Raising a lower bound with T1 and T2 operators, a few at a time: 4 electrons in 4 orbitals of the benzenium ion with its C4–H10 bond stretched to 2.00 Å

The benzenium ion (C₆H₇⁺, SMILES C1=C[CH+]C=CC1, with its heavy atoms numbered from the left), with its C4–H10 bond stretched from 1.08 to 2.00 Å. Bond lengths in Å: C3–C4 1.40; C4–C5 1.37. We keep 4 electrons in 4 localized RHF/6-31G* orbitals, and freeze the other 38. Filled in the mean field: 1 = σ(C4–H10), 2 = π(C3–C4–C5). Empty: 3 = π*(C4–C5), 4 = σ*(C4–H10).

Let a_p and b_p remove an up and a down electron from orbital p, and E_pq = a_p†a_q + b_p†b_q. Then H = Σ h_pq E_pq + ½ Σ (pq|rs) (E_pq E_rs − δ_qr E_ps) is defined by these rounded integrals, with h_pq = h_qp and (pq|rs) = (qp|rs) = (rs|pq). Any others are set to zero. That can drop small repulsion integrals, apart from their mean field, which we add to h. With that and the rounding, this H is only a model of the active space. Energies are in millihartree.
h11 = −1719, h22 = −1644, h33 = −1258, h44 = −1457, h14 = −216, h23 = −151
(11|11) = 487, (11|22) = 318, (11|33) = 296, (11|44) = 486, (22|22) = 415, (22|33) = 411, (22|44) = 314, (33|33) = 494, (33|44) = 294, (44|44) = 526
(12|12) = 13, (13|13) = 12, (14|14) = 169, (23|23) = 106, (24|24) = 10, (34|34) = 10
(11|14) = 25, (11|23) = 67, (22|14) = 101, (22|23) = 30, (33|14) = 92, (33|23) = −47, (44|14) = −11, (44|23) = 67
(12|13) = 12, (12|24) = 11, (12|34) = 10, (13|24) = 9, (13|34) = 10, (14|23) = 37, (24|34) = 9

E₀ is the lowest energy of this finite-basis H for N↑ = 2 up and N↓ = 2 down electrons. Write u_p = a_p†a_p and d_p = b_p†b_p for the occupations. ⟨H⟩ is linear in the moments, the expectation values of normal-ordered products, which make up the reduced density matrices (RDMs). As H is real, we can take the state to be real, so that a product and its adjoint have the same moment. We also average every state over exchanging up and down, so that ⟨d1⟩ = ⟨u1⟩ and so on. Minimizing ⟨H⟩ over all values of the moments that meet a chosen set of necessary conditions is a semidefinite program, and gives a lower bound (the variational 2-RDM method, or bootstrap).

The N-representability conditions that we impose are:
- Sum rules: ⟨(N↑ − 2)X⟩ = ⟨(N↓ − 2)X⟩ = 0, where X is 1, a_p†a_q or b_p†b_q.
- The square O†O has ⟨O†O⟩ ≥ 0 for every real combination O of the operators in a chosen basis, so that their moment matrix ⟨A†B⟩ is positive semidefinite. It has a block for each way of changing N↑ and N↓, up to exchanging them: a†a (with b†b and 1), a†b, aa, ba, a†a†, a†b†, a and a†. Complete blocks give the P (pair), Q (hole pair) and G (particle–hole) conditions.

For a cubic operator O, the three-body terms cancel in the anticommutator {O†, O} = O†O + OO†, which we take as its square. So ⟨{O†, O}⟩ ≥ 0 is one more condition on the same moments (Erdahl). Cubic operators in the basis get blocks of their own, with entries ⟨{A†, B}⟩. The blocks are a†aa (with b†ba) and b†aa, which if complete give the T2 condition, and aaa and baa, which give T1.

This H is small enough to diagonalize, so we do that first. To make a trial state, we take the main kets of the exact lowest state, and optimize and round their amplitudes. This trial state, which we don't normalize, gives an upper bound. In its kets, pq creates the singlet pair a_p†b_q† + a_q†b_p†, and pp creates a_p†b_p†.
ψ = 500|11 22⟩ − 140|22 44⟩ − 69|11 33⟩ + 21|33 44⟩ + 16|12 34⟩ − 12|11 23⟩ − 9|14 22⟩ − 4|11 44⟩ − 4|22 33⟩ − 3|14 23⟩ + 3|23 44⟩
Its energy is U ≈ −4643.704, and its correlation energy, counted from its first ket, is 66. The orbitals hold 1.85, 1.96, 0.04 and 0.15 electrons. By the gap we mean U minus the lower bound, and by a gain or loss a rise or fall of the lower bound. We also use E₀ to judge our progress and decide when to stop.

We start with every linear and quadratic operator in the basis. The bound is then −4645.406.

At each step we look for single operators or small groups that would rule out the current minimizer, and shortlist them, mainly by cheap estimates that use ψ. We try each candidate by solving again, and keep the one that raises the bound most per operator. Those that we show or work through are picked afterwards: the winner, and a sample that favours large gains and violations. Choices are made before rounding, and ties or very near ties are broken arbitrarily. Gains, losses and computed bounds follow from the rounded gaps, so a very small gain or loss shows as zero. Moments, matrix entries, weights and other diagnostics are each rounded from unrounded values, so they can disagree in the last digits, or show as zero when small. Numbers are computed in floating point unless they are called proved. Proved bounds are rounded outwards, and the windows between them come from the printed numbers, as do percentages. By the minimizer we mean the optimal moments, taken near their analytic centre if they aren't unique.

The dual solution is a certificate: it writes ⟨H⟩ as the bound plus nonnegative terms, such as weighted squares. A term's slack is its value in ψ, so the slacks add up to the gap and show where the bound, or ψ, falls short. In a tight certificate, an operator's square can therefore have a large weight only if the operator nearly annihilates ψ. A certificate's split into squares isn't unique, so squares that we quote in different places can come from different splits.

Step 1. The gap is 1.702. We try 22 candidates, and show 11.
(a) The minimizer has ⟨a3†b4†b3a4⟩ = 0.0007 (0.0022 in ψ; coefficient 20 in ⟨H⟩, counting every term with this moment) and ⟨u3d3⟩ = 0.0217 (0.0189 in ψ). For A = b4†a4a1, B = b3†a3a1, C = b4†a3a2 and D = b3†a4a2,
⟨{A†, A}⟩ = ⟨u4⟩ + ⟨u1u4⟩ − ⟨u1d4⟩ − ⟨u4d4⟩ = 0
⟨{A†, B}⟩ = −⟨a3†b4†b3a4⟩ = −0.0007, ⟨{B†, B}⟩ = ⟨u3⟩ + ⟨u1u3⟩ − ⟨u1d3⟩ − ⟨u3d3⟩ = 0.0020
⟨{A†, C}⟩ = ⟨a1†a4†a3a2⟩ = 0, ⟨{B†, C}⟩ = −⟨a1†b4†b3a2⟩ = 0.0007, ⟨{C†, C}⟩ = ⟨u4⟩ + ⟨u2u3⟩ − ⟨u2d4⟩ − ⟨u3d4⟩ = 0
⟨{A†, D}⟩ = −⟨a1†b3†b4a2⟩ = 0.0135, ⟨{B†, D}⟩ = ⟨a1†a3†a4a2⟩ = −0.0177, ⟨{C†, D}⟩ = −⟨a3†b3†b4a4⟩ = −0.007, ⟨{D†, D}⟩ = ⟨u3⟩ + ⟨u2u4⟩ − ⟨u2d3⟩ − ⟨u3d4⟩ = 0.086
So O = A − 0.9B − 0.5C − 0.4D has ⟨{O†, O}⟩ = −0.0091, against 0.0020 in ψ.
Adding b3†a3a1, b3†a4a2, b4†a4a1 and b4†a3a2 gains 0.755.
(b) The minimizer has ⟨a3†b4†b3a4⟩ = 0.0007 (0.0022 in ψ; coefficient 20 in ⟨H⟩) and ⟨u3d3⟩ = 0.0217 (0.0189 in ψ). For A = b3†a3a2, B = b4†a4a2 and C = b4†a3a1,
⟨{A†, A}⟩ = ⟨u3⟩ + ⟨u2u3⟩ − ⟨u2d3⟩ − ⟨u3d3⟩ = 0
⟨{A†, B}⟩ = −⟨a3†b4†b3a4⟩ = −0.0007, ⟨{B†, B}⟩ = ⟨u4⟩ + ⟨u2u4⟩ − ⟨u2d4⟩ − ⟨u4d4⟩ = 0.002
⟨{A†, C}⟩ = −⟨a1†b3†b4a2⟩ = 0.013, ⟨{B†, C}⟩ = ⟨a1†a3†a4a2⟩ = −0.018, ⟨{C†, C}⟩ = ⟨u4⟩ + ⟨u1u3⟩ − ⟨u1d4⟩ − ⟨u3d4⟩ = 0.09
So O = A − B − 0.3C has ⟨{O†, O}⟩ = −0.0071, against 0.0010 in ψ.
Adding b3†a3a2, b4†a3a1 and b4†a4a2 gains 0.539, though none of them helps alone.
Gains from other candidates: a2†a3a1, b2†b1a3 and b3†b4a3 → 0.359; b1†a4a1 and b2†a3a1 → 0.288; b1†a4a3, b3†a3a2, b4†a3a1 and b4†a4a2 → 0.746; b3†a4a2, b4†a4a1 and b4†a3a2 → 0.541; b1a2a1, b4a3a1, b3a4a1 and b4a4a2 → 0.746; b3a3a1, b4a4a1 and b4a3a2 → 0.541; b4a3a1, b3a4a1 and b4a4a2 → 0.539; b3a4a1 and b4a4a2 → 0.258; b1a3a2 and b2a4a2 → 0.288.
We keep b3†a3a1, b3†a4a2, b4†a4a1 and b4†a3a2. The new certificate has b3†a4a2 in the square of b4†a4a1 − 0.72 b3†a3a1 − 0.41 b4†a3a2 − 0.31 b3†a4a2, with weight 159.

Step 2. The gap is 0.947. We try 22 candidates, and show 8.
Slack in each block or other part of the certificate, leaving out any that rounds to zero: a†a 0.48, a†b 0.12, ba 0.05, a†b† 0.12, b†aa 0.18.
Terms with most slack, taking at most one from each block: the square of a1†a4 + b1†b4 − 0.65 u4 + 1.28 + … with weight 150 has 0.26; the square of b4†a4a1 − 0.75 b3†a3a1 − 0.35 b4†a3a2 − 0.31 b3†a4a2 with weight 153 has 0.16.
(a) The minimizer has ⟨u3d4⟩ = 0.0060 (0.0039 in ψ) and ⟨a2†b2†b4a4⟩ = −0.024 (−0.008 in ψ; coefficient 20 in ⟨H⟩). For A = b3†a3a1, B = b4†a3a2, C = b3†a4a2 and D = b2†a4a3,
⟨{A†, A}⟩ = ⟨u3⟩ + ⟨u1u3⟩ − ⟨u1d3⟩ − ⟨u3d3⟩ = 0.0042
⟨{A†, B}⟩ = −⟨a1†b4†b3a2⟩ = 0.00104, ⟨{B†, B}⟩ = ⟨u4⟩ + ⟨u2u3⟩ − ⟨u2d4⟩ − ⟨u3d4⟩ = 0.0003
⟨{A†, C}⟩ = ⟨a1†a3†a4a2⟩ = −0.0189, ⟨{B†, C}⟩ = −⟨a3†b3†b4a4⟩ = −0.0047, ⟨{C†, C}⟩ = ⟨u3⟩ + ⟨u2u4⟩ − ⟨u2d3⟩ − ⟨u3d4⟩ = 0.085
⟨{A†, D}⟩ = ⟨a1†b2†b3a4⟩ = −0.047, ⟨{B†, D}⟩ = ⟨a2†b2†b4a4⟩ = −0.024, ⟨{C†, D}⟩ = −⟨a2†b2†b3a3⟩ = 0.134, ⟨{D†, D}⟩ = ⟨u2⟩ − ⟨u2d3⟩ − ⟨u2d4⟩ + ⟨u3u4⟩ = 0.91
So O = A + B + 0.2C + 0.05D has ⟨{O†, O}⟩ = −0.0016, against 0.0014 in ψ.
Adding b2†a4a3 gains 0.159.
(b) The minimizer has ⟨a1†a3†a4a2⟩ = −0.019 (−0.015 in ψ; coefficient −108 in ⟨H⟩) and ⟨u3d4⟩ = 0.0060 (0.0039 in ψ). For A = b3†a3a1, B = b3†a4a3 and C = b3†a4a2,
⟨{A†, A}⟩ = ⟨u3⟩ + ⟨u1u3⟩ − ⟨u1d3⟩ − ⟨u3d3⟩ = 0.0042
⟨{A†, B}⟩ = −⟨u3a1†a4⟩ + ⟨d3a1†a4⟩ = 0.0002, ⟨{B†, B}⟩ = ⟨u3⟩ + ⟨u3u4⟩ − ⟨u3d3⟩ − ⟨u3d4⟩ = 0.0009
⟨{A†, C}⟩ = ⟨a1†a3†a4a2⟩ = −0.0189, ⟨{B†, C}⟩ = ⟨u4a2†a3⟩ − ⟨d3a2†a3⟩ = −0.0062, ⟨{C†, C}⟩ = ⟨u3⟩ + ⟨u2u4⟩ − ⟨u2d3⟩ − ⟨u3d4⟩ = 0.085
So O = A + 0.8B + 0.3C has ⟨{O†, O}⟩ = −0.0016, against 0.0019 in ψ.
Adding b3†a4a3 gains 0.083.
Gains from other candidates: b2†a2a1 → 0.103; b2†a3a1 → 0.051; b2†a4a2 → 0.068; b2†a4a3 and b3†a4a3 → 0.276; b4a2a1 and b2a3a2 → 0.050; b3a3a2 and b1a4a3 → 0.047.
We keep b2†a4a3, which takes two electrons from π*(C4–C5) and σ*(C4–H10) and puts one into π(C3–C4–C5).

Step 3. The gap is 0.788. We try 22 candidates, and show 10.
(a) The minimizer has ⟨a1†b4†b2a3⟩ = −0.0018 (−0.0001 in ψ; coefficient 36 in ⟨H⟩) and ⟨u3⟩ = 0.0226 (0.0217 in ψ). For A = b3a3a2 and B = b1a4a3,
⟨{A†, A}⟩ = 1 − ⟨u2⟩ − 2⟨u3⟩ + ⟨u2u3⟩ + ⟨u2d3⟩ + ⟨u3d3⟩ = 0.0000
⟨{A†, B}⟩ = −⟨a1†b4†b2a3⟩ = 0.0018, ⟨{B†, B}⟩ = 1 − ⟨u1⟩ − ⟨u3⟩ − ⟨u4⟩ + ⟨u1d3⟩ + ⟨u1d4⟩ + ⟨u3u4⟩ = 0.0002
So O = A − B has ⟨{O†, O}⟩ = −0.0034, against 0.00030 in ψ.
Adding b3a3a2 and b1a4a3 gains 0.049, though neither helps alone.
(b) The minimizer has ⟨a1†b4†b2a3⟩ = −0.0018 (−0.0001 in ψ; coefficient 36 in ⟨H⟩) and ⟨u2d4⟩ = 0.0699 (0.0722 in ψ). For A = b4a2a1 and B = b2a3a2,
⟨{A†, A}⟩ = 1 − ⟨u1⟩ − ⟨u2⟩ − ⟨u4⟩ + ⟨u1u2⟩ + ⟨u1d4⟩ + ⟨u2d4⟩ = 0.0000
⟨{A†, B}⟩ = −⟨a1†b4†b2a3⟩ = 0.0018, ⟨{B†, B}⟩ = 1 − 2⟨u2⟩ − ⟨u3⟩ + ⟨u2u3⟩ + ⟨u2d2⟩ + ⟨u2d3⟩ = 0.0001
So O = A − B has ⟨{O†, O}⟩ = −0.0035, against 0.00030 in ψ.
Adding b4a2a1 and b2a3a2 gains 0.051, and separately they gain 0.000 and 0.000.
(c) The minimizer has ⟨a1†a3†a4a2⟩ = −0.018 (−0.015 in ψ; coefficient −108 in ⟨H⟩) and ⟨u1u3⟩ = 0.0184 (0.0190 in ψ). For A = b3†a3a1, B = b2†a4a2, C = b3†a4a2 and D = b2†a4a3,
⟨{A†, A}⟩ = ⟨u3⟩ + ⟨u1u3⟩ − ⟨u1d3⟩ − ⟨u3d3⟩ = 0.00437
⟨{A†, B}⟩ = 0, ⟨{B†, B}⟩ = ⟨u2⟩ + ⟨u2u4⟩ − ⟨u2d2⟩ − ⟨u2d4⟩ = 0.0045
⟨{A†, C}⟩ = ⟨a1†a3†a4a2⟩ = −0.0184, ⟨{B†, C}⟩ = ⟨a2†a3⟩ − ⟨d2a2†a3⟩ − ⟨d4a2†a3⟩ = 0.0065, ⟨{C†, C}⟩ = ⟨u3⟩ + ⟨u2u4⟩ − ⟨u2d3⟩ − ⟨u3d4⟩ = 0.085
⟨{A†, D}⟩ = ⟨a1†b2†b3a4⟩ = −0.0453, ⟨{B†, D}⟩ = −⟨d2a2†a3⟩ + ⟨u4a2†a3⟩ = 0.023, ⟨{C†, D}⟩ = −⟨a2†b2†b3a3⟩ = 0.135, ⟨{D†, D}⟩ = ⟨u2⟩ − ⟨u2d3⟩ − ⟨u2d4⟩ + ⟨u3u4⟩ = 0.91
So O = A − 0.4B + 0.2C + 0.03D has ⟨{O†, O}⟩ = −0.00074, against 0.00046 in ψ.
Adding b2†a4a2 gains 0.124.
Gains from other candidates: b1†a3a1, b1†a4a2 and b2†a3a2 → 0.108; b1†a3a2 → 0.049; b2†a2a1 → 0.090; b3†a2a1 → 0.065; b3†a4a3 → 0.117; b3a2a1 and b1a4a1 → 0.046; b1a3a1, b2a4a1 and b1a4a2 → 0.108.
We keep b2†a4a2, which takes two electrons from π(C3–C4–C5) and σ*(C4–H10) and puts one into π(C3–C4–C5).

Step 4. The gap is 0.664. We try 22 candidates, and show 7.
Slack by part: a†a 0.40, a†b 0.10, ba 0.04, a†b† 0.06, b†aa 0.06.
(a) The minimizer has ⟨a1†b3†b4a3⟩ = −0.0001 (0.0009 in ψ; coefficient 40 in ⟨H⟩) and ⟨u3d4⟩ = 0.0050 (0.0039 in ψ). For A = b3†a4a3, B = b4†a4a1, C = b2†a4a2 and D = b3†a4a2,
⟨{A†, A}⟩ = ⟨u3⟩ + ⟨u3u4⟩ − ⟨u3d3⟩ − ⟨u3d4⟩ = 0.0007
⟨{A†, B}⟩ = −⟨a1†b3†b4a3⟩ = 0.00010, ⟨{B†, B}⟩ = ⟨u4⟩ + ⟨u1u4⟩ − ⟨u1d4⟩ − ⟨u4d4⟩ = 0.0019
⟨{A†, C}⟩ = −⟨a2†b3†b2a3⟩ = −0.0018, ⟨{B†, C}⟩ = −⟨a1†b2†b4a2⟩ = 0.0014, ⟨{C†, C}⟩ = ⟨u2⟩ + ⟨u2u4⟩ − ⟨u2d2⟩ − ⟨u2d4⟩ = 0.0041
⟨{A†, D}⟩ = ⟨u4a2†a3⟩ − ⟨d3a2†a3⟩ = −0.0054, ⟨{B†, D}⟩ = −⟨a1†b3†b4a2⟩ = 0.0119, ⟨{C†, D}⟩ = ⟨a2†a3⟩ − ⟨d2a2†a3⟩ − ⟨d4a2†a3⟩ = 0.0053, ⟨{D†, D}⟩ = ⟨u3⟩ + ⟨u2u4⟩ − ⟨u2d3⟩ − ⟨u3d4⟩ = 0.087
So O = A − 0.9B + 0.4C + 0.2D has ⟨{O†, O}⟩ = −0.0018, against 0.00083 in ψ.
Adding b3†a4a3 gains 0.093.
(b) The minimizer has ⟨a1†b4†b2a3⟩ = −0.0015 (−0.0001 in ψ; coefficient 36 in ⟨H⟩) and ⟨u3d4⟩ = 0.0050 (0.0039 in ψ). For A = b2†a4a1 and B = b4†a4a3,
⟨{A†, A}⟩ = ⟨u2⟩ + ⟨u1u4⟩ − ⟨u1d2⟩ − ⟨u2d4⟩ = 0.0001
⟨{A†, B}⟩ = −⟨a1†b4†b2a3⟩ = 0.0015, ⟨{B†, B}⟩ = ⟨u4⟩ + ⟨u3u4⟩ − ⟨u3d4⟩ − ⟨u4d4⟩ = 0.0001
So O = A − B has ⟨{O†, O}⟩ = −0.0028, against 0.00030 in ψ.
Adding b2†a4a1 and b4†a4a3 gains 0.033, though neither helps alone.
Gains from other candidates: b2†a2a1 → 0.057; b2†a3a1 → 0.039; b2†a4a1, b2†a3a2 and b4†a4a3 → 0.061; b3a2a1 and b1a4a1 → 0.018; b4a2a1 and b2a4a1 → 0.038.
We keep b3†a4a3, which takes two electrons from π*(C4–C5) and σ*(C4–H10) and puts one into π*(C4–C5). To see why b3†a4a3 and b2†a4a3 go together, note that (b3†a4a3)†|11 23⟩ = (b2†a4a3)†|11 22⟩. These kets have amplitudes −12 and 500 in ψ, so they cancel in the adjoint of b3†a4a3 + 0.024 b2†a4a3. Its square averages to 0.000092 in ψ, against 0.00062 for b3†a4a3 alone. The new certificate has b3†a4a3 in the square of b3†a4a3 + 0.4 b3†a3a1 + 0.34 b4†a3a2 + 0.03 b2†a4a3 + …, with weight 90, and its cross terms with b3†a4a3 supply 72 of the coefficient 368 of ⟨d3a1†a4⟩ in ⟨H⟩.

Step 5. The gap is 0.571. We try 22 candidates, and show 10.
Terms with most slack: the square of a1†a4 + b1†b4 − 0.46 u4 + 0.9 + … with weight 176 has 0.24; the square of a2†b3 − 0.32 a4†b4 − 0.25 a1†b1 + 0.15 a1†b4 + … with weight 99 has 0.05.
(a) The minimizer has ⟨a1†b4†b2a3⟩ = −0.0017 (−0.0001 in ψ; coefficient 36 in ⟨H⟩) and ⟨u3d4⟩ = 0.0053 (0.0039 in ψ). For A = b1†a3a2 and B = b3†a4a3,
⟨{A†, A}⟩ = ⟨u1⟩ − ⟨u1d2⟩ − ⟨u1d3⟩ + ⟨u2u3⟩ = 0.0000
⟨{A†, B}⟩ = ⟨a1†b4†b2a3⟩ = −0.0017, ⟨{B†, B}⟩ = ⟨u3⟩ + ⟨u3u4⟩ − ⟨u3d3⟩ − ⟨u3d4⟩ = 0.0009
So O = A + 0.8B has ⟨{O†, O}⟩ = −0.0021, against 0.00037 in ψ.
Adding b1†a3a2 gains 0.095.
(b) The minimizer has ⟨a1†b4†b2a3⟩ = −0.0017 (−0.0001 in ψ; coefficient 36 in ⟨H⟩) and ⟨u3⟩ = 0.0223 (0.0217 in ψ). For A = b3a3a2 and B = b1a4a3,
⟨{A†, A}⟩ = 1 − ⟨u2⟩ − 2⟨u3⟩ + ⟨u2u3⟩ + ⟨u2d3⟩ + ⟨u3d3⟩ = 0.0001
⟨{A†, B}⟩ = −⟨a1†b4†b2a3⟩ = 0.0017, ⟨{B†, B}⟩ = 1 − ⟨u1⟩ − ⟨u3⟩ − ⟨u4⟩ + ⟨u1d3⟩ + ⟨u1d4⟩ + ⟨u3u4⟩ = 0.0002
So O = A − B has ⟨{O†, O}⟩ = −0.0031, against 0.00030 in ψ.
Adding b3a3a2 and b1a4a3 gains 0.048, though neither helps alone.
(c) The minimizer has ⟨a1†b4†b2a3⟩ = −0.0017 (−0.0001 in ψ; coefficient 36 in ⟨H⟩) and ⟨u3d4⟩ = 0.0053 (0.0039 in ψ). For A = b4†a3a2 and B = b2†a2a1,
⟨{A†, A}⟩ = ⟨u4⟩ + ⟨u2u3⟩ − ⟨u2d4⟩ − ⟨u3d4⟩ = 0.0002
⟨{A†, B}⟩ = ⟨a1†b4†b2a3⟩ = −0.0017, ⟨{B†, B}⟩ = ⟨u2⟩ + ⟨u1u2⟩ − ⟨u1d2⟩ − ⟨u2d2⟩ = 0.0007
So O = A + 0.9B has ⟨{O†, O}⟩ = −0.0023, against 0.00046 in ψ.
Adding b2†a2a1 gains 0.067.
Gains from other candidates: b1†a4a1 → 0.045; b2†a3a2, b4†a3a1 and b4†a4a3 → 0.047; b2†a3a2 and b4†a4a3 → 0.019; b3a2a1 and b1a4a1 → 0.043; b4a2a1 and b2a4a1 → 0.019; b4a2a1, b2a4a1 and b4a4a2 → 0.047; b3a4a1 and b1a4a3 → 0.014.
We keep b1†a3a2, which takes two electrons from π(C3–C4–C5) and π*(C4–C5) and puts one into σ(C4–H10). Since b1†a3a2 takes an electron from the nearly empty π*(C4–C5), and its adjoint puts an electron into the nearly full π(C3–C4–C5), both nearly annihilate ψ, and its square averages to only 0.0001 there. The new certificate has b1†a3a2 in the square of b4†a3a2 − 0.88 b1†a3a2 − 0.69 b4†a4a1 + 0.14 b2†a4a2 + …, with weight 219, and its cross terms with b1†a3a2 supply 385 of the coefficient 404 of ⟨d2a1†a4⟩ in ⟨H⟩.

Step 6. The gap is 0.476. We try 22 candidates, and show 11.
Slack by part: a†a 0.322, a†b 0.058, ba 0.017, a†b† 0.042, b†aa 0.037.
(a) The minimizer has ⟨u3d4⟩ = 0.0054 (0.0039 in ψ) and ⟨a1†b3†b2a4⟩ = 0.0057 (0.0027 in ψ; coefficient 148 in ⟨H⟩). For A = b3†a4a3, B = b2†a4a2, C = b2†a3a1 and D = b2†a4a3,
⟨{A†, A}⟩ = ⟨u3⟩ + ⟨u3u4⟩ − ⟨u3d3⟩ − ⟨u3d4⟩ = 0.000785
⟨{A†, B}⟩ = −⟨a2†b3†b2a3⟩ = −0.00142, ⟨{B†, B}⟩ = ⟨u2⟩ + ⟨u2u4⟩ − ⟨u2d2⟩ − ⟨u2d4⟩ = 0.0038
⟨{A†, C}⟩ = ⟨a1†b3†b2a4⟩ = 0.00568, ⟨{B†, C}⟩ = ⟨a1†a3†a4a2⟩ = −0.0164, ⟨{C†, C}⟩ = ⟨u2⟩ + ⟨u1u3⟩ − ⟨u1d2⟩ − ⟨u2d3⟩ = 0.0855
⟨{A†, D}⟩ = ⟨a2†a3⟩ − ⟨d3a2†a3⟩ − ⟨d4a2†a3⟩ = −0.0219, ⟨{B†, D}⟩ = −⟨d2a2†a3⟩ + ⟨u4a2†a3⟩ = 0.0218, ⟨{C†, D}⟩ = −⟨u3a1†a4⟩ + ⟨d2a1†a4⟩ = −0.012, ⟨{D†, D}⟩ = ⟨u2⟩ − ⟨u2d3⟩ − ⟨u2d4⟩ + ⟨u3u4⟩ = 0.91
So O = A − 0.3B − 0.13C + 0.03D has ⟨{O†, O}⟩ = −0.00013, against 0.00035 in ψ.
Adding b2†a3a1 gains 0.043.
(b) The minimizer has ⟨a1†b2†b1a2⟩ = −0.0003 (0.0022 in ψ; coefficient 26 in ⟨H⟩) and ⟨u2d4⟩ = 0.0704 (0.0722 in ψ). For A = b2a4a1, B = b1a4a2 and C = b1a3a1,
⟨{A†, A}⟩ = 1 − ⟨u1⟩ − ⟨u2⟩ − ⟨u4⟩ + ⟨u1u4⟩ + ⟨u1d2⟩ + ⟨u2d4⟩ = 0.0016
⟨{A†, B}⟩ = ⟨a1†b2†b1a2⟩ = −0.0003, ⟨{B†, B}⟩ = 1 − ⟨u1⟩ − ⟨u2⟩ − ⟨u4⟩ + ⟨u1d2⟩ + ⟨u1d4⟩ + ⟨u2u4⟩ = 0.0032
⟨{A†, C}⟩ = ⟨a1†b3†b4a2⟩ = −0.0112, ⟨{B†, C}⟩ = ⟨a1†a3†a4a2⟩ = −0.0164, ⟨{C†, C}⟩ = 1 − 2⟨u1⟩ − ⟨u3⟩ + ⟨u1u3⟩ + ⟨u1d1⟩ + ⟨u1d3⟩ = 0.086
So O = A + B + 0.3C has ⟨{O†, O}⟩ = −0.0046, against 0.0010 in ψ.
Adding b1a3a1, b2a4a1 and b1a4a2 gains 0.025, though none of them helps alone.
Gains from other candidates: b1†b4a1, b2†b3a1 and b2†b4a2 → 0.016; b1†a3a1, b1†a4a2 and b2†a3a2 → 0.025; b1†a3a1, b1†a4a2 and b4†a2a1 → 0.032; b1†a4a1 → 0.033; b1a2a1 and b4a2a1 → 0.014; b4a2a1 and b1a3a1 → 0.015; b4a2a1 and b1a4a2 → 0.011; b3a4a1 and b1a4a3 → 0.012; b4a4a2 and b1a4a3 → 0.014.
We keep b2†a3a1, which takes two electrons from σ(C4–H10) and π*(C4–C5) and puts one into π(C3–C4–C5).

In tables, O combines the new operators, and perhaps some already in the basis, so that its square has a negative average at the minimizer.

Step 7. The gap is 0.433. We try 22 candidates, and show 6.
add | O | ⟨{O†, O}⟩ | in ψ | gain
b1†a4a1 | b1†a4a1 − 0.8 b2†a4a2 − 0.3 b2†a3a1 | −0.0017 | 0.0010 | 0.023
b2†a2a1 | b2†a2a1 − 0.7 b4†a4a1 + 0.4 b2†a4a2 | −0.00064 | 0.00037 | 0.019
b3†a2a1 | b3†a4a3 − 0.8 b3†a3a1 − 0.1 b3†a4a2 − 0.07 b2†a3a1 − 0.02 b3†a2a1 | −0.00017 | 0.00016 | 0.021
b4a2a1, b2a4a1 | b4a2a1 + 0.6 b2a4a1 | −0.00064 | 0.00061 | 0.007
b3a4a1, b1a4a3 | b1a4a3 + 0.5 b3a4a1 | −0.00053 | 0.00047 | 0.006
b1a4a3, b4a4a3 | b1a4a3 − 0.02 b4a4a3 | −0.00016 | 0.000076 | 0.014
We keep b1†a4a1, which takes two electrons from σ(C4–H10) and σ*(C4–H10) and puts one into σ(C4–H10).

Step 8. The gap is 0.410. We try 22 candidates, and show 7.
Terms with most slack: the square of a1†a4 + b1†b4 + 0.29 a4†a1 − 0.33 + … with weight 192 has 0.24.
add | O | ⟨{O†, O}⟩ | in ψ | gain
b3†a2a1 | b1†a4a1 + 0.9 b3†a4a3 − 0.7 b2†a4a2 − 0.6 b3†a3a1 − 0.26 b2†a3a1 − 0.05 b3†a2a1 | −0.00039 | 0.00039 | 0.024
b2†a2a1 | b2†a2a1 − 0.7 b4†a4a1 + 0.4 b2†a4a2 | −0.00053 | 0.00037 | 0.024
b4†a3a1, b4†a4a2, b4†a4a3 | b4†a4a3 − 0.8 b4†a4a2 − 0.2 b4†a3a1 | −0.0011 | 0.00012 | 0.030
b4a2a1, b4a3a1, b4a4a2 | b4a2a1 + 0.8 b4a3a1 + 0.2 b4a4a2 | −0.0011 | 0.00012 | 0.030
b4a2a1, b2a4a1 | b4a2a1 + 0.5 b2a4a1 | −0.00049 | 0.00047 | 0.009
b4a2a1, b1a4a2 | b4a2a1 + 0.3 b1a4a2 | −0.00012 | 0.00020 | 0.006
b2a3a1, b4a3a2, b2a4a3 | b2a4a3 − 0.7 b4a3a2 − 0.4 b2a3a1 | −0.00053 | 0.00037 | 0.007
We keep b3†a2a1, which takes two electrons from σ(C4–H10) and π(C3–C4–C5) and puts one into π*(C4–C5).

Step 9. The gap is 0.386. We try 22 candidates, and show 4.
Gains from some candidates: a2†a3a1, b1†b4a1, b1†b4a4 and b2†b3a1 → 0.030; b2†a3a2, b4†a3a1, b4†a4a2 and b4†a4a3 → 0.063; b4†a3a1, b4†a4a2 and b4†a4a3 → 0.045; b4a2a1, b2a4a1 and b4a4a2 → 0.042.
A larger group can help where its members can't. So when progress is slow, we may also add many of a block's operators at once, and repeatedly drop those that the certificate needs least. Of the groups along the way that are small enough for one step (never over 14) and keep over 15% of the gain that the pruning starts with, we take the one that gains most per operator. Blocks that are hardly violated or lack fewer than four operators are left out. A dash means that the operators added gain too little to be worth pruning, or that pruning left no such group. In block a†aa the pruning starts from only 64 of the missing operators.
block | lowest eigenvalue if complete | missing operators | gain from all | group left by pruning | its gain | per operator
a†aa | −0.0013 | 88 | 0.336 | u2a1, u2a4, u3a1, a3†a4a2, u4a1, b1†b4a4, d2a1, d3a1, b3†b4a2, b3†b2a4, d4a1, b4†b1a4, d4a4 | 0.201 | 0.015
b†aa | −0.00094 | 13 | 0.237 | b1†a2a1, b4†a2a1, b4†a3a1, b4†a4a2 | 0.183 | 0.046
baa | −0.00094 | 24 | 0.237 | b4a3a1, b4a4a2, b1a4a3, b4a4a3 | 0.183 | 0.046
We keep b1†a2a1, b4†a2a1, b4†a3a1 and b4†a4a2.

Step 10. The gap is 0.203. We try 21 candidates, and show 7.
(a) The minimizer has ⟨u3u4⟩ = 0.0006 (0.0017 in ψ) and ⟨a2†b4†b2a4⟩ = −0.0009 (−0.0003 in ψ; coefficient 20 in ⟨H⟩). For A = b4†a4a3, B = b2†a3a2 and C = b4†a3a1,
⟨{A†, A}⟩ = ⟨u4⟩ + ⟨u3u4⟩ − ⟨u3d4⟩ − ⟨u4d4⟩ = 0.00048
⟨{A†, B}⟩ = ⟨a2†b4†b2a4⟩ = −0.00090, ⟨{B†, B}⟩ = ⟨u2⟩ + ⟨u2u3⟩ − ⟨u2d2⟩ − ⟨u2d3⟩ = 0.0017
⟨{A†, C}⟩ = −⟨u3a1†a4⟩ + ⟨d4a1†a4⟩ = 0.0045, ⟨{B†, C}⟩ = −⟨a1†b2†b4a2⟩ = 0.0009, ⟨{C†, C}⟩ = ⟨u4⟩ + ⟨u1u3⟩ − ⟨u1d4⟩ − ⟨u3d4⟩ = 0.09
So O = A + 0.5B − 0.05C has ⟨{O†, O}⟩ = −0.00027, against 0.00021 in ψ.
Adding b2†a3a2 and b4†a4a3 gains 0.007, and separately they gain 0.005 and 0.001.
(b) The minimizer has ⟨u2d4⟩ = 0.0729 (0.0722 in ψ). For A = b3†a3a2, B = b1†a2a1, C = b4†a4a2 and D = b4†a2a1,
⟨{A†, A}⟩ = ⟨u3⟩ + ⟨u2u3⟩ − ⟨u2d3⟩ − ⟨u3d3⟩ = 0.00175
⟨{A†, B}⟩ = ⟨a1†b3†b1a3⟩ = −0.000525, ⟨{B†, B}⟩ = ⟨u1⟩ + ⟨u1u2⟩ − ⟨u1d1⟩ − ⟨u1d2⟩ = 0.00048
⟨{A†, C}⟩ = −⟨a3†b4†b3a4⟩ = −0.002184, ⟨{B†, C}⟩ = ⟨a1†b4†b1a4⟩ = 0.00084, ⟨{C†, C}⟩ = ⟨u4⟩ + ⟨u2u4⟩ − ⟨u2d4⟩ − ⟨u4d4⟩ = 0.00298
⟨{A†, D}⟩ = ⟨a1†b3†b4a3⟩ = 0.0009, ⟨{B†, D}⟩ = ⟨a1†a4⟩ − ⟨d1a1†a4⟩ − ⟨d2a1†a4⟩ = 0.0167, ⟨{C†, D}⟩ = −⟨u2a1†a4⟩ + ⟨d4a1†a4⟩ = 0.0158, ⟨{D†, D}⟩ = ⟨u4⟩ + ⟨u1u2⟩ − ⟨u1d4⟩ − ⟨u2d4⟩ = 0.90
So O = A + 0.8B + 0.6C − 0.03D has ⟨{O†, O}⟩ = −0.00014, against 0.000051 in ψ.
Adding b3†a3a2 gains 0.020.
Gains from other candidates: b1†a4a3 → 0.017; b2†a2a1 → 0.006; b4a2a1, b2a4a1 and b4a4a2 → 0.003; b4a2a1, b3a4a1 and b4a4a2 → 0.002; b4a3a2, b2a4a3 and b3a4a3 → 0.001.
We keep b3†a3a2, which takes two electrons from π(C3–C4–C5) and π*(C4–C5) and puts one into π*(C4–C5). The new certificate has b3†a3a2 in the square of b4†a4a2 + 0.99 b1†a2a1 + 0.85 b3†a3a2 + 0.09 b4†a3a1 + …, with weight 117.

Step 11. The gap is 0.183. We try 22 candidates, and show 7.
Terms with most slack: the square of a2†a3 + b2†b3 + 0.56 a1†a4 − 0.71 + … with weight 99 has 0.071; the square of b4a3 + b3a4 + 0.07 b2a1 + 0.07 b1a2 + … with weight 14 has 0.035.
add | O | ⟨{O†, O}⟩ | in ψ | gain
b1†a4a2, b2†a3a2, b4†a4a3 | b4†a4a3 + 0.8 b2†a3a2 − 0.06 b1†a4a2 − 0.06 b4†a3a1 | −0.00064 | 0.00017 | 0.021
b1†a4a3 | b1†a2a1 + 0.5 b4†a4a2 + 0.19 b4†a3a1 − 0.024 b4†a2a1 + 0.023 b1†a4a3 | −0.000037 | 0.000027 | 0.009
b2†a2a1 | b2†a2a1 − 0.6 b4†a4a1 + 0.4 b2†a4a2 | −0.00039 | 0.00026 | 0.006
b2†a3a2, b4†a4a3 | b4†a4a3 + 0.5 b2†a3a2 − 0.05 b4†a3a1 | −0.00038 | 0.00021 | 0.009
b4†a4a3 | b4†a4a3 + 0.7 b3†a3a2 − 0.14 b4†a3a1 − 0.01 b4†a2a1 | −0.00028 | 0.000046 | 0.004
b1a2a1, b4a2a1, b2a4a1 | b4a2a1 + 0.4 b2a4a1 + 0.02 b1a2a1 | −0.00041 | 0.000081 | 0.012
b4a2a1, b2a4a1 | b4a2a1 + 0.5 b2a4a1 | −0.00012 | 0.00047 | 0.001
We keep b1†a4a3, which takes two electrons from π*(C4–C5) and σ*(C4–H10) and puts one into σ(C4–H10). The new certificate has b1†a4a3 in the square of b1†a2a1 + 0.64 b4†a4a2 + 0.51 b3†a3a2 + 0.014 b1†a4a3 + …, with weight 267.

Step 12. The gap is 0.174. We try 19 candidates, and show 9.
(a) The minimizer has ⟨u3u4⟩ = 0.0006 (0.0017 in ψ) and ⟨a2†b4†b2a4⟩ = −0.0009 (−0.0003 in ψ; coefficient 20 in ⟨H⟩). For A = b4†a4a3, B = b2†a3a2 and C = b1†a4a3,
⟨{A†, A}⟩ = ⟨u4⟩ + ⟨u3u4⟩ − ⟨u3d4⟩ − ⟨u4d4⟩ = 0.00039
⟨{A†, B}⟩ = ⟨a2†b4†b2a4⟩ = −0.00089, ⟨{B†, B}⟩ = ⟨u2⟩ + ⟨u2u3⟩ − ⟨u2d2⟩ − ⟨u2d3⟩ = 0.0017
⟨{A†, C}⟩ = ⟨a1†a4⟩ − ⟨d3a1†a4⟩ − ⟨d4a1†a4⟩ = −0.017, ⟨{B†, C}⟩ = ⟨a1†b2†b4a2⟩ = −0.001, ⟨{C†, C}⟩ = ⟨u1⟩ − ⟨u1d3⟩ − ⟨u1d4⟩ + ⟨u3u4⟩ = 0.90
So O = A + 0.4B + 0.02C has ⟨{O†, O}⟩ = −0.00039, against 0.000081 in ψ.
Adding b2†a3a2 and b4†a4a3 gains 0.012, and separately they gain 0.002 and 0.003.
(b) The minimizer has ⟨u3u4⟩ = 0.0006 (0.0017 in ψ) and ⟨a2†b4†b3a4⟩ = 0.00026 (0.00052 in ψ; coefficient 36 in ⟨H⟩). For A = b4†a4a3, B = b3†a3a2, C = b4†a3a1 and D = b4†a2a1,
⟨{A†, A}⟩ = ⟨u4⟩ + ⟨u3u4⟩ − ⟨u3d4⟩ − ⟨u4d4⟩ = 0.00039
⟨{A†, B}⟩ = ⟨a2†b4†b3a4⟩ = 0.00026, ⟨{B†, B}⟩ = ⟨u3⟩ + ⟨u2u3⟩ − ⟨u2d3⟩ − ⟨u3d3⟩ = 0.00175
⟨{A†, C}⟩ = −⟨u3a1†a4⟩ + ⟨d4a1†a4⟩ = 0.00449, ⟨{B†, C}⟩ = −⟨a1†b3†b4a2⟩ = 0.0116, ⟨{C†, C}⟩ = ⟨u4⟩ + ⟨u1u3⟩ − ⟨u1d4⟩ − ⟨u3d4⟩ = 0.091
⟨{A†, D}⟩ = ⟨a1†a2†a4a3⟩ = 0.008, ⟨{B†, D}⟩ = ⟨a1†b3†b4a3⟩ = 0.001, ⟨{C†, D}⟩ = ⟨u1a2†a3⟩ − ⟨d4a2†a3⟩ = −0.015, ⟨{D†, D}⟩ = ⟨u4⟩ + ⟨u1u2⟩ − ⟨u1d4⟩ − ⟨u2d4⟩ = 0.90
So O = A + 0.8B − 0.15C − 0.01D has ⟨{O†, O}⟩ = −0.00029, against 0.000060 in ψ.
Adding b4†a4a3 gains 0.003.
Gains from other candidates: b1†a3a1, b2†a3a2 and b4†a4a3 → 0.014; b1†a4a2, b2†a3a2 and b4†a4a3 → 0.015; b2†a2a1 → 0.005; b2†a4a1 → 0.001; b4a2a1, b1a3a1 and b2a4a1 → 0.001; b4a2a1, b2a4a1 and b4a4a2 → 0.004; b1a3a2, b4a3a2 and b2a4a3 → 0.002.
We keep b2†a3a2 and b4†a4a3. The new certificate has b2†a3a2 in the square of b4†a4a3 + 0.94 b1†a2a1 + 0.37 b3†a3a2 + 0.22 b2†a3a2 + …, with weight 103, and its cross terms with b2†a3a2 supply 43 of the coefficient 48 of ⟨a1†b2†b1a3⟩ in ⟨H⟩.

Step 13. The gap is 0.162. We try 11 candidates, and show 5.
Slack by part: a†a 0.070, a†b 0.002, ba 0.072, a†b† 0.004, b†aa 0.014.
Gains from some candidates: b1†a3a1 → 0.002; b2†a4a1 → 0.002; b3†a4a1 → 0.004; b2a3a2, b4a4a2 and b1a4a3 → 0.000; b2a3a2 and b1a4a3 → 0.000.
We again add many operators at once and prune them. In block a†aa the pruning starts from only 64 of the missing operators.
block | lowest eigenvalue if complete | missing operators | gain from all | group left by pruning | its gain | per operator
a†aa | −0.00065 | 88 | 0.112 | – | – | –
b†aa | −0.00016 | 5 | 0.013 | b2†a4a1, b3†a4a1 | 0.012 | 0.0060
baa | −0.00016 | 24 | 0.013 | b4a3a1, b2a4a1, b2a3a2, b3a3a2, b1a4a3 | 0.006 | 0.0012
We keep b2†a4a1 and b3†a4a1.

Step 14. The gap is 0.150. We try 3 candidates.
Gains from some candidates: b1†a3a1 → 0.001; b1†a4a2 → 0.001; b2†a2a1 → 0.001.
We again add many operators at once and prune them. In block a†aa the pruning starts from only 64 of the missing operators.
block | lowest eigenvalue if complete | missing operators | gain from all | group left by pruning | its gain | per operator
a†aa | −0.00063 | 88 | 0.100 | a2†a4a3, u4a1, d1a1, b1†b4a1, b1†b2a2, b1†b4a4, d2a1, b2†b3a1, b2†b4a3, d2a4, b2†b3a4, b3†b4a2, b4†b1a1, b4†b1a4 | 0.054 | 0.0039
We keep a2†a4a3, u4a1, d1a1, b1†b4a1, b1†b2a2, b1†b4a4, d2a1, b2†b3a1, b2†b4a3, d2a4, b2†b3a4, b3†b4a2, b4†b1a1 and b4†b1a4.

Step 15. The gap is 0.096. We try 23 candidates, and show 1.
Slack by part: a†a 0.050, a†b 0.002, ba 0.011, a†b† 0.006, a†aa 0.024, b†aa 0.003.
Terms with most slack: the square of a2†a3 + b2†b3 + 0.55 a1†a4 + 0.55 b1†b4 + … with weight 88 has 0.049; the square of u4a1 − 0.26 b1†b4a4 − 0.2 b1†b4a1 + 0.11 b3†b4a2 + … with weight 320 has 0.024.
add | O | ⟨{O†, O}⟩ | in ψ | gain
b3†b2a4 | (no short one found with round coefficients and a sizeable violation) | – | – | 0.010
We keep b3†b2a4, which takes two electrons from π(C3–C4–C5) and σ*(C4–H10) and puts one into π*(C4–C5).

With 36 operators added, the bound is −4643.790 and the gap is 0.086. We stop here, because little is left to gain in this way.

Gains from completing one block: a†aa → 0.036; b†aa → 0.001; aaa → 0.000; baa → 0.001.
Completing every cubic block would leave a gap of 0.050.

To see which of the first 14 choices still matter, we take each out of the final basis in turn:
operators | gain when added | loss if removed now
b3†a3a1, b3†a4a2, b4†a4a1, b4†a3a2 | 0.755 | 0.121
b2†a4a3 | 0.159 | 0.021
b2†a4a2 | 0.124 | 0.039
b3†a4a3 | 0.093 | 0.034
b1†a3a2 | 0.095 | 0.011
b2†a3a1 | 0.043 | 0.026
b1†a4a1 | 0.023 | 0.034
b3†a2a1 | 0.024 | 0.009
b1†a2a1, b4†a2a1, b4†a3a1, b4†a4a2 | 0.183 | 0.007
b3†a3a2 | 0.020 | 0.004
b1†a4a3 | 0.009 | 0.001
b2†a3a2, b4†a4a3 | 0.012 | 0.021
b2†a4a1, b3†a4a1 | 0.012 | 0.010
a2†a4a3, u4a1, d1a1, b1†b4a1, b1†b2a2, b1†b4a4, d2a1, b2†b3a1, b2†b4a3, d2a4, b2†b3a4, b3†b4a2, b4†b1a1, b4†b1a4 | 0.054 | 0.064

Call an orbital full if it holds over 1.5 electrons in ψ, empty if under 0.5, and otherwise half-full. This is what the bound loses when a whole class of operators is taken out of the basis, leaving aside the constant and any linear operators:
takes electrons from | puts them into | operators | loss
empty, empty | full | 6 | 0.100
empty, full | empty | 12 | 0.391
full, full | full | 4 | 0.172
empty, full | full | 9 | 0.301
full, full | empty | 3 | 0.077
empty, empty | empty | 2 | 0.041

The sum-of-squares certificate for the conditions that we chose, rounded to rational numbers and verified in exact arithmetic, proves E₀ ≥ −4643.790. These are some of its main squares:
weight | operator | slack
543 | b3a3 + 0.13 b2a2 − 0.1 b3a2 − 0.1 b2a3 + … | 0.010
110 | a1†b1† + 0.28 a4†b4† + 0.11 a2†b2† + 0.07 a1†b4† + … | 0.004
88 | b2†b3 + 0.95 a2†a3 + 0.51 b1†b4 + 0.5 a1†a4 + … | 0.045
429 | u4a1 − 0.27 b1†b4a4 − 0.26 b4†b1a4 − 0.2 b1†b4a1 + … | 0.023
240 | b3†a3a1 + 0.3 b2†a4a2 − 0.28 b4†a4a1 − 0.22 b1†a4a1 + … | 0.0002
110 | b3†a3a2 + 0.61 b1†a2a1 − 0.54 b3†a4a1 + 0.47 b4†a4a2 + … | 0.001
Note that a1†b1†|22 44⟩ = a4†b4†|11 22⟩. These kets have amplitudes −140 and 500 in ψ, so they cancel in a1†b1† + 0.28 a4†b4†. Its square averages to 0.00007 in ψ, against 0.073 for a1†b1† alone.
Since b2†b3 puts an electron into the nearly full π(C3–C4–C5), it nearly annihilates ψ, and its square averages to only 0.021 there.
Note that (u4a1)†|22 44⟩ = −(b1†b4a4)†|11 22⟩. These kets have amplitudes −140 and 500 in ψ, so they cancel in the adjoint of u4a1 − 0.28 b1†b4a4. Its square averages to 0.0083 in ψ, against 0.075 for u4a1 alone.

With the trial state, we have proved −4643.790 ≤ E₀ ≤ −4643.703, a window of 0.087, or 0.13% of ψ's correlation energy. Our earlier diagonalization gave E₀ ≈ −4643.708, so the lower bound is off by 0.082 and the upper by 0.005.